The Neumann gap of a polyomino of 19 squares

· · · A B ·
· · · C D E
F G H I J ·
K L M N O ·
P Q R · · ·
· S · · · ·

With ∂ψ/∂n = 0 on the boundary of these 19 unit squares, the continuum −∇² has λ₁ = 0. Bound λ₂. How good are the upper bounds from its area and moments?

Bounds are rounded outwards (lower ones down, upper ones up). Widths and ratios come from the printed bounds.

Let m be the mean of ψ on a square. Over adjacent pairs, Σ(m − m′)² ≤ ∫|∇ψ|², and the variance within the squares is at most ∫|∇ψ|²/π². Adding the variances between and within them gives 1/λ₂ ≤ 1/a + 1/π², where a is the gap of the squares' graph Laplacian.

Dropping BD, DJ, KL, LM, MN, NO, PQ and QR leaves a tree. Join every pair of squares by its path. By Cauchy–Schwarz, 19/a is at most the largest total length of the paths through one link.

link | smaller side | sizes | each side's summed distances to it | total length
HI | ABCDEIJNO | 9, 10 | 15, 22 | 9×10 + 10×15 + 9×22 = 438
GH | FGKLPQS | 7, 12 | 12, 27 | 7×12 + 12×12 + 7×27 = 417
CI | ABCDE | 5, 14 | 6, 36 | 5×14 + 14×6 + 5×36 = 334
FG | FKP | 3, 16 | 3, 45 | 3×16 + 16×3 + 3×45 = 231
GL | LQS | 3, 16 | 3, 45 | 3×16 + 16×3 + 3×45 = 231
FK | KP | 2, 17 | 1, 61 | 2×17 + 17×1 + 2×61 = 173
LQ | QS | 2, 17 | 1, 61 | 2×17 + 17×1 + 2×61 = 173
AC | AB | 2, 17 | 1, 53 | 2×17 + 17×1 + 2×53 = 157
CD | DE | 2, 17 | 1, 53 | 2×17 + 17×1 + 2×53 = 157
IJ | JO | 2, 17 | 1, 44 | 2×17 + 17×1 + 2×44 = 139
HM | MR | 2, 17 | 1, 43 | 2×17 + 17×1 + 2×43 = 137
KP | P | 1, 18 | 0, 78 | 18 + 78 = 96
QS | S | 1, 18 | 0, 78 | 18 + 78 = 96
AB | B | 1, 18 | 0, 70 | 18 + 70 = 88
DE | E | 1, 18 | 0, 70 | 18 + 70 = 88
JO | O | 1, 18 | 0, 61 | 18 + 61 = 79
MR | R | 1, 18 | 0, 60 | 18 + 60 = 78
IN | N | 1, 18 | 0, 46 | 18 + 46 = 64

So a ≥ 19/438 and λ₂ ≥ 0.0431. The full Laplacian has the diagonal (2, 2, 3, 4, 1, 2, 3, 3, 4, 3, 3, 4, 4, 3, 2, 2, 4, 2, 1). With 0.159 taken off it, the pivots are 1.84, 1.30, 2.07, 2.10, 0.364, 1.84, 2.30, 2.41, 2.43, 0.475, 2.13, 2.48, 2.37, −0.172, 60.8, 1.22, 2.12, 0.880, 0.010. Only N's is negative, so a > 0.159 and λ₂ ≥ 0.156. From above, try a bilinear ψ with these corner values:

  ·   ·   ·  23  24  24   ·
  ·   ·   ·  20  21  23  23
−17 −15  −8   8  15  20  24
−18 −16  −9   0   9  12   ·
−19 −18 −13  −6   6  10   ·
−20 −19 −17 −13   ·   ·   ·
  · −20 −20   ·   ·   ·   ·

Summed from A to S, ∫|∇ψ|² = (60 + 34 + 618 + 204 + 46 + 30 + 300 + 1108 + 682 + 394 + 28 + 274 + 538 + 792 + 112 + 12 + 120 + 372 + 34)/6 = 2879/3, ∫ψ² = (17454 + 19060 + 9516 + 14142 + 18244 + 9816 + 5334 + 724 + 2644 + 7252 + 11356 + 7192 + 2032 + 576 + 3136 + 13002 + 10158 + 5586 + 13012)/36 = 42559/9 and ∫ψ = 1/4. Without its mean, ψ gives λ₂ ≤ 0.203. On triangles of diameter h, Crouzeix–Raviart elements with Liu's correction, and conforming linear ones, give these lower and upper bounds:

h | edges | lower | upper | width/upper | time
1 | 126 | 0.171 | 0.204 | 16% | 7 ms
1/2 | 480 | 0.179 | 0.193 | 7.3% | 10 ms
1/4 | 1872 | 0.1834 | 0.1882 | 2.6% | 30 ms
1/8 | 7392 | 0.1847 | 0.1867 | 1.1% | 0.2 s (also bounding λ₃ to λ₆)

From the picture's lower left corner, the centroid is (105/38, 119/38), the variances of x and y are 10321/4332 and 8209/4332, and their covariance is 434/361. So 4x + 3y, less its mean, gives λ₂ ≤ 0.298, which is 1.6 times the table's 0.1867. The disc of equal area (Szegő–Weinberger) gives 1.8412²π/19 ≤ 0.561, or 3.0 times.